Rotating before bounding: a compass model on an open chain of five sites

Each site has a spin ½ with Pauli matrices X, Y, Z, and a string is a product of these. Enclose the lowest eigenvalue E₀ of
  (a) H = −X₁X₂ − 4Z₂Z₃ − 4X₃X₄ − Z₄Z₅
  (b) H = 2Z₁Z₂ − 3X₂X₃ − 3Z₃Z₄ + 2X₄X₅

Bounds, including intermediate ones, are rounded outwards (lower ones down, upper ones up). Percentages come from the rounded numbers as printed.

(a) A sum Σ aP of mutually anticommuting strings squares to Σ a², so it is at least −√(Σ a²). Splitting the terms into such groups,
  −4Z₂Z₃ − 4X₃X₄ ≥ −√(16 + 16) = −4√2
  −X₁X₂ − Z₄Z₅ ≥ −2 (term by term)
and E₀ ≥ −2 − 4√2 ≥ −7.6569.

A unitary U = exp(iθG/2) keeps the spectrum but changes this bound, so G and θ can be chosen to improve it. A string P that anticommutes with G becomes U†PU = cP + i·sPG, where c = cos θ and s = sin θ. G = X₁Y₂Z₃ with c = 0.96, s = −0.28 sends
  −X₁X₂ → −0.96X₁X₂ − 0.28Z₂Z₃, −4Z₂Z₃ → −3.84Z₂Z₃ + 1.12X₁X₂, −4X₃X₄ → −3.84X₃X₄ + 1.12X₁Y₂Y₃X₄
and gives H′ = 0.16X₁X₂ − 4.12Z₂Z₃ − 3.84X₃X₄ + 1.12X₁Y₂Y₃X₄ − Z₄Z₅.
G = Z₂Y₃X₄ with c = 0.6, s = 0.8 sends
  0.16X₁X₂ → 0.096X₁X₂ + 0.128X₁Y₂Y₃X₄, −4.12Z₂Z₃ → −2.472Z₂Z₃ − 3.296X₃X₄, −3.84X₃X₄ → −2.304X₃X₄ + 3.072Z₂Z₃, 1.12X₁Y₂Y₃X₄ → 0.672X₁Y₂Y₃X₄ − 0.896X₁X₂, −Z₄Z₅ → −0.6Z₄Z₅ + 0.8Z₂Y₃Y₄Z₅
and gives H″ = −0.8X₁X₂ + 0.8X₁Y₂Y₃X₄ + 0.6Z₂Z₃ − 5.6X₃X₄ − 0.6Z₄Z₅ + 0.8Z₂Y₃Y₄Z₅.

Grouping again,
  −0.8X₁X₂ + 0.6Z₂Z₃ + 0.8Z₂Y₃Y₄Z₅ ≥ −1.281
  −5.6X₃X₄ + 0.8X₁Y₂Y₃X₄ − 0.6Z₄Z₅ ≥ −5.689
so E₀ ≥ −6.97.

For an upper bound, use the original H and take these blocks side by side (unnormalized, with Z = 1 on ↑):
  |↑⟩ − |↓⟩ on site 1, with ⟨X₁⟩ = −1
  7|↑↑↑⟩ + 3|↑↓↓⟩ − 2|↓↑↑⟩ − 3|↓↓↓⟩ on sites 2, 3 and 4, with ⟨X₂⟩ = −46/71, ⟨Z₄⟩ = 35/71, ⟨Z₂Z₃⟩ = 45/71, ⟨X₃X₄⟩ = 54/71
  |↑⟩ on site 5, with ⟨Z₅⟩ = 1
A term's mean is the product of its parts' means in the blocks. This gives ⟨H⟩ = −(−1)·(−46/71) − 4·(45/71) − 4·(54/71) − 35/71 = −477/71 ≤ −6.7183.

Hence −6.97 ≤ E₀ ≤ −6.7183, a gap of 3.7% of the trial energy's depth below the spectrum's mean (at 0). Numerically (uncertified) E₀ ≈ −6.7446, so the lower bound has 90% of the slack.

(b) Grouping the terms,
  2Z₁Z₂ − 3X₂X₃ ≥ −√(4 + 9) = −√13
  −3Z₃Z₄ + 2X₄X₅ ≥ −√(9 + 4) = −√13
and E₀ ≥ −2√13 ≥ −7.2112.

G = X₂Y₃Z₄ with c = 0.6, s = −0.8 sends
  2Z₁Z₂ → 1.2Z₁Z₂ + 1.6Z₁Y₂Y₃Z₄, −3X₂X₃ → −1.8X₂X₃ − 2.4Z₃Z₄, −3Z₃Z₄ → −1.8Z₃Z₄ + 2.4X₂X₃, 2X₄X₅ → 1.2X₄X₅ − 1.6X₂Y₃Y₄X₅
and gives H′ = 1.2Z₁Z₂ + 1.6Z₁Y₂Y₃Z₄ + 0.6X₂X₃ − 4.2Z₃Z₄ + 1.2X₄X₅ − 1.6X₂Y₃Y₄X₅.

Grouping again,
  1.2Z₁Z₂ + 0.6X₂X₃ − 1.6X₂Y₃Y₄X₅ ≥ −2.089
  −4.2Z₃Z₄ + 1.6Z₁Y₂Y₃Z₄ + 1.2X₄X₅ ≥ −4.652
so E₀ ≥ −6.741.

For an upper bound, use the original H and take these blocks side by side:
  |↓⟩ on site 1, with ⟨Z₁⟩ = −1
  3|↑↑↑⟩ + |↑↑↓⟩ + |↓↓↑⟩ + |↓↓↓⟩ on sites 2, 3 and 4, with ⟨Z₂⟩ = ⟨X₄⟩ = ⟨X₂X₃⟩ = ⟨Z₃Z₄⟩ = 2/3
  |↑⟩ − |↓⟩ on site 5, with ⟨X₅⟩ = −1
This gives ⟨H⟩ = 2·(−1)·(2/3) − 3·(2/3) − 3·(2/3) + 2·(2/3)·(−1) = −20/3 ≤ −6.6666.

Hence −6.741 ≤ E₀ ≤ −6.6666, a gap of 1.1% of the trial energy's depth below the spectrum's mean (at 0). Numerically E₀ ≈ −6.6904, so the lower bound has 68% of the slack.